Slicing a valley into transverse oscillators

(a) A particle in two dimensions has H = −∇² + V with V = 4x⁴ − x² + (x²/2 + 4)²y² (ħ²/2m = 1). E₀ is its lowest energy. Bound E₀ from below by solving for y at fixed x, and from above by a trial state.
(b) As in (a), with V = 4x⁴ − x² + (2x² + 4)²y².
(c) As in (a), with V = 4x⁴ − x² + (3x² + 4)²y².

Bounds are rounded outwards (lower ones down, upper ones up). Gaps and percentages come from the rounded numbers as printed.

(a) At fixed x the y oscillator has energy at least x²/2 + 4. So E₀ is at least the lowest level of a particle on the line, for which now V = 4x⁴ − x²/2 + 4. Its ground state is even, so work on x > 0. For real W(x), integrating ‖ψ′ + Wψ‖² by parts gives H = A†A + U, with A = d/dx + W and U = V + W′ − W² (W(0) = 0 leaves no boundary term). As A†A ≥ 0, E₀ ≥ inf U, and a number lies under U if the difference can be written with no negative term.

With W = ax, U = 4x⁴ − (a² + 1/2)x² + a + 4, and inf U is largest near a = 1.48. For W = 3x/2,
  W′ = 3/2 and W² = 9x²/4
  U = 4x⁴ − 11x²/4 + 11/2
  U − 5 = 4x⁴ − 11x²/4 + 1/2 = 4(x² − 11/32)² + 7/256 ≥ 0
so E₀ ≥ 5.

With W = bx² + ax, U = (4 − b²)x⁴ − 2abx³ − (a² + 1/2)x² + 2bx + a + 4, and inf U is largest near a = 1.37 and b = 0.754. For W = 5x²/8 + 11x/8,
  W′ = 5x/4 + 11/8 and W² = 25x⁴/64 + 55x³/32 + 121x²/64
  U = 231x⁴/64 − 55x³/32 − 153x²/64 + 5x/4 + 43/8
  U − 16/3 = (x − 2/3)²(231x²/64 + 99x/32 + 3/32) + 7x²/192 ≥ 0
so E₀ ≥ 16/3 > 5.333.

Upper bound, in the plane. Under ψ², let x and y be independent Gaussians with variances α and β, and means 0. The Gaussian has ⟨H⟩ = 1/(4α) + 1/(4β) + 12α² − α + β(3α²/4 + 4α + 16), and α = 7/32 and β = 1/8 give E₀ ≤ 8/7 + 2 + 91/256 + 69267/32768 < 5.613.

So 5.333 ≤ E₀ ≤ 5.613, a gap of 5.0% of the zero-point energy (5.63). Numerically (uncertified) E₀ ≈ 5.5680. On the same scale the lower bounds 5.000 and 5.333 miss it by 10% and 4.2%, and the upper by 0.80%. The problem on the line has its level near 5.5670, so slicing causes 0.43% of the best lower bound's miss.

(b) At fixed x the y oscillator has energy at least 2x² + 4. So E₀ is at least the lowest level of a particle on the line, for which now V = 4x⁴ + x² + 4.

With W = ax, U = 4x⁴ + (1 − a²)x² + a + 4, and inf U is largest near a = 1.80. For W = 2x,
  W′ = 2 and W² = 4x²
  U = 4x⁴ − 3x² + 6
  U − 87/16 = 4x⁴ − 3x² + 9/16 = 4(x² − 3/8)² ≥ 0
so E₀ ≥ 87/16 > 5.437.

With W = bx² + ax, U = (4 − b²)x⁴ − 2abx³ + (1 − a²)x² + 2bx + a + 4, and inf U is largest near a = 1.74 and b = 0.627. For W = 7x²/12 + 7x/4,
  W′ = 7x/6 + 7/4 and W² = 49x⁴/144 + 49x³/24 + 49x²/16
  U = 527x⁴/144 − 49x³/24 − 33x²/16 + 7x/6 + 23/4
  U − 3709/648 = (x − 2/3)²(527x²/144 + 613x/216 + 61/1296) + (31/648)(x − 1/3)² ≥ 0
so E₀ ≥ 3709/648 > 5.723.

Upper bound, in the plane. The Gaussian has ⟨H⟩ = 1/(4α) + 1/(4β) + 12α² − α + β(12α² + 16α + 16), and α = 3/16 and β = 7/64 give E₀ ≤ 4/3 + 16/7 + 15/64 + 8701/4096 < 5.978.

So 5.723 ≤ E₀ ≤ 5.978, a gap of 4.3% of the zero-point energy (5.98). Numerically (uncertified) E₀ ≈ 5.9145. On the same scale the lower bounds 5.437 and 5.723 miss it by 8.0% and 3.2%, and the upper by 1.1%. The problem on the line has its level near 5.9031, so slicing causes 6.0% of the best lower bound's miss.

(c) At fixed x the y oscillator has energy at least 3x² + 4. So E₀ is at least the lowest level of a particle on the line, for which now V = 4x⁴ + 2x² + 4.

With W = ax, U = 4x⁴ + (2 − a²)x² + a + 4, and inf U is largest near a = 2.00. For W = 2x,
  W′ = 2 and W² = 4x²
  U = 4x⁴ − 2x² + 6
  U − 23/4 = 4x⁴ − 2x² + 1/4 = 4(x² − 1/4)² ≥ 0
so E₀ ≥ 23/4 = 5.75.

With W = bx² + ax, U = (4 − b²)x⁴ − 2abx³ + (2 − a²)x² + 2bx + a + 4, and inf U is largest near a = 1.96 and b = 0.563. For W = 14x²/25 + 49x/25,
  W′ = 28x/25 + 49/25 and W² = 196x⁴/625 + 1372x³/625 + 2401x²/625
  U = 2304x⁴/625 − 1372x³/625 − 1151x²/625 + 28x/25 + 149/25
  U − 149/25 = x(x − 2/3)²(2304x/625 + 423/200) + (121/200)x(x − 6/11)² ≥ 0
so E₀ ≥ 149/25 = 5.96.

Upper bound, in the plane. The Gaussian has ⟨H⟩ = 1/(4α) + 1/(4β) + 12α² − α + β(27α² + 24α + 16), and α = 3/16 and β = 7/64 give E₀ ≤ 4/3 + 16/7 + 15/64 + 38437/16384 < 6.200.

So 5.960 ≤ E₀ ≤ 6.200, a gap of 3.9% of the zero-point energy (6.19). Numerically (uncertified) E₀ ≈ 6.1296. On the same scale the lower bounds 5.750 and 5.960 miss it by 6.1% and 2.7%, and the upper by 1.1%. The problem on the line has its level near 6.1085, so slicing causes 12% of the best lower bound's miss.